Matching powers in a factorization for a sextic potential on the line

(a) A particle on the line has H = −d²/dx² + V with V = 9x⁶ − 9x⁴ − 27x²/4 (ħ²/2m = 1). E₀ is its lowest energy. Choose the factorization so as to cancel as much of V as possible. Does it give E₀ exactly?
(b) As in (a), with V = 9x⁶ − 12x⁴ − 5x².

Bounds are rounded outwards (lower ones down, upper ones up). Percentages come from the rounded numbers as printed.

(a) The ground state has no node, so work among even states. By symmetry all formulas are written for x > 0.

For real W(x), integrating ‖ψ′ + Wψ‖² by parts gives H = A†A + U, with A = d/dx + W and U = V + W′ − W² (W(0) = 0 leaves no boundary term). As A†A ≥ 0, E₀ ≥ inf U, and a number lies under U if the difference can be written with no negative term. Take W = ax³ + bx, and cancel the coefficients in U of
  x⁶: 9 − a² = 0, take a = 3
  x⁴: −2ab − 9 = −6b − 9 = 0, so b = −3/2

With W = 3x³ − 3x/2,
  W′ = 9x² − 3/2 and W² = 9x⁶ − 9x⁴ + 9x²/4
  U = −3/2
is constant. A annihilates χ = exp(−∫W), and χ = e^(3x²/4 − 3x⁴/4) has finite energy. So E₀ = −3/2 exactly.

For comparison: take ψ = (1 + 4x²)φ with φ = e^(−2x²), so that ψ′/φ = 4x − 16x³. Averaging over the normalized φ², ⟨xⁿ⁺²⟩/⟨xⁿ⟩ = (n + 1)/8, so ⟨x²⟩ = 1/8, ⟨x⁴⟩ = 3/64, ⟨x⁶⟩ = 15/512, ⟨x⁸⟩ = 105/4096 and ⟨x¹⁰⟩ = 945/32768. Then
  norm = ⟨16x⁴ + 8x² + 1⟩ = 3/4 + 1 + 1 = 11/4
  kinetic = ⟨256x⁶ − 128x⁴ + 16x²⟩ = 15/2 − 6 + 2 = 7/2
  potential = ⟨144x¹⁰ − 72x⁸ − 171x⁶ − 63x⁴ − 27x²/4⟩ = 8505/2048 − 945/512 − 2565/512 − 189/64 − 27/32 = −13311/2048
and E₀ ≤ (7/2 − 13311/2048)/(11/4) = −6143/5632 < −1.09. That is too high by 7.7% of the zero-point energy (5.32).

(b) Take W = ax³ + bx, and cancel the coefficients in U of
  x⁶: 9 − a² = 0, take a = 3
  x⁴: −2ab − 12 = −6b − 12 = 0, so b = −2

With W = 3x³ − 2x,
  W′ = 9x² − 2 and W² = 9x⁶ − 12x⁴ + 4x²
  U = −2
is constant. A annihilates χ = exp(−∫W), and χ = e^(x² − 3x⁴/4) has finite energy. So E₀ = −2 exactly.

For comparison: take ψ = (1 + 3x²)φ with φ = e^(−3x²/2), so that ψ′/φ = 3x − 9x³. Averaging over the normalized φ², ⟨xⁿ⁺²⟩/⟨xⁿ⟩ = (n + 1)/6, so ⟨x²⟩ = 1/6, ⟨x⁴⟩ = 1/12, ⟨x⁶⟩ = 5/72, ⟨x⁸⟩ = 35/432 and ⟨x¹⁰⟩ = 35/288. Then
  norm = ⟨9x⁴ + 6x² + 1⟩ = 3/4 + 1 + 1 = 11/4
  kinetic = ⟨81x⁶ − 54x⁴ + 9x²⟩ = 45/8 − 9/2 + 3/2 = 21/8
  potential = ⟨81x¹⁰ − 54x⁸ − 108x⁶ − 42x⁴ − 5x²⟩ = 315/32 − 35/8 − 15/2 − 7/2 − 5/6 = −611/96
and E₀ ≤ (21/8 − 611/96)/(11/4) = −359/264 < −1.35. That is too high by 11% of the zero-point energy (6.06).